A particle in a convex quadrilateral

The vertices are A(0, 0), B(1, 0), C(3, 2) and D(0, 2). Bound the lowest eigenvalue λ of the continuum −∇² with hard walls.

Bounds are rounded outwards (lower ones down, upper ones up), and mean energies are rounded up. Gaps and errors come from the printed bounds.

Each side has a linear function d that vanishes on it, and a point's distance from it is d/|∇d|.

side | function | length | value at (1, 1) | length/distance
AB | d₁ = y | 1 | 1 | 1
BC | d₂ = y + 1 − x | 2√2 | 1 | 4
CD | d₃ = 2 − y | 3 | 1 | 3
DA | d₄ = x | 2 | 1 | 2

The area is S = 4, the perimeter P = 8.8284, and the last column adds up to Q = 10.000. As d₂ + d₃ + d₄ = 3, the inradius is R ≤ 3/(√2 + 1 + 1) ≤ 0.8787. With j = 2.4048255… the first zero of J₀, the classical inequalities for convex regions give:

name | inequality | bound
Hersch | λ ≥ (π/2R)² | 3.195
Makai | λ ≥ (πP/4S)² | 3.004
Faber–Krahn | λ ≥ πj²/S | 4.542
Pólya–Szegő | λ ≤ j²Q/2S | 7.229
Pólya | λ ≤ (πP/2S)² | 12.02

Next, |∇ψ|² = (1/10)(∂xψ + 3∂yψ)² + (1/10)(3∂xψ − ∂yψ)². The longest chords in these directions are (2/3)×(1, 3) (between B and (5/3, 2)) and (3/4)×(3, −1) (between D and (9/4, 5/4)). On a chord t×v, the squared derivative along v costs at least π²/t², so λ ≥ π²(9/40 + 8/45) ≥ 3.975.

Barta's bound is the infimum of −∇²φ/φ for a positive φ. With φ = d₁^0.3 d₂^0.8 d₃ d₄^0.9 that ratio is

0.21/d₁² + 0.32/d₂² + 0.09/d₄² − 0.48/(d₁d₂) + 0.6/(d₁d₃) + 1.6/(d₂d₃) + 1.44/(d₂d₄).

Exact Bernstein coefficients on 16 triangles show it to be at least 3.49. At (0.8, 1.2), where d = (1.2, 1.4, 0.8, 0.8), it is 3.503. This bound is below Faber–Krahn's.

Crouzeix–Raviart elements prove λ₂ ≥ 11.5, so Temple's bound is mean − variance/(11.5 − mean). The trial states are d₁d₂d₃d₄ times a polynomial. The mean energy and variance below belong to the polynomial that is best for Temple, and Rayleigh's upper bound has its own.

degree | terms | mean | variance | Temple | Rayleigh | gap/Rayleigh | time
0 | 1 | 6.817 | 32.7 | no bound | 6.817 | – | 5 ms
1 | 3 | 5.782 | 5.43 | 4.832 | 5.753 | 16% | 7 ms
2 | 6 | 5.886 | 3.61 | 5.242 | 5.678 | 7.7% | 9 ms
4 | 15 | 6.386 | 4.44 | 5.517 | 5.621 | 1.9% | 10 ms
6 | 28 | 6.614 | 5.144 | 5.561 | 5.617 | 1.0% | 20 ms
8 | 45 | 6.498 | 4.652 | 5.567 | 5.61528 | 0.86% | 40 ms

Lehmann–Goerisch with 331 quintic finite-element functions gives 5.614437 ≤ λ ≤ 5.614443. Measured from the latter, Temple's error at degree 8 is about 57 times Rayleigh's. At B, with 135.0°, ψ grows as r^1.33, but these polynomials as r².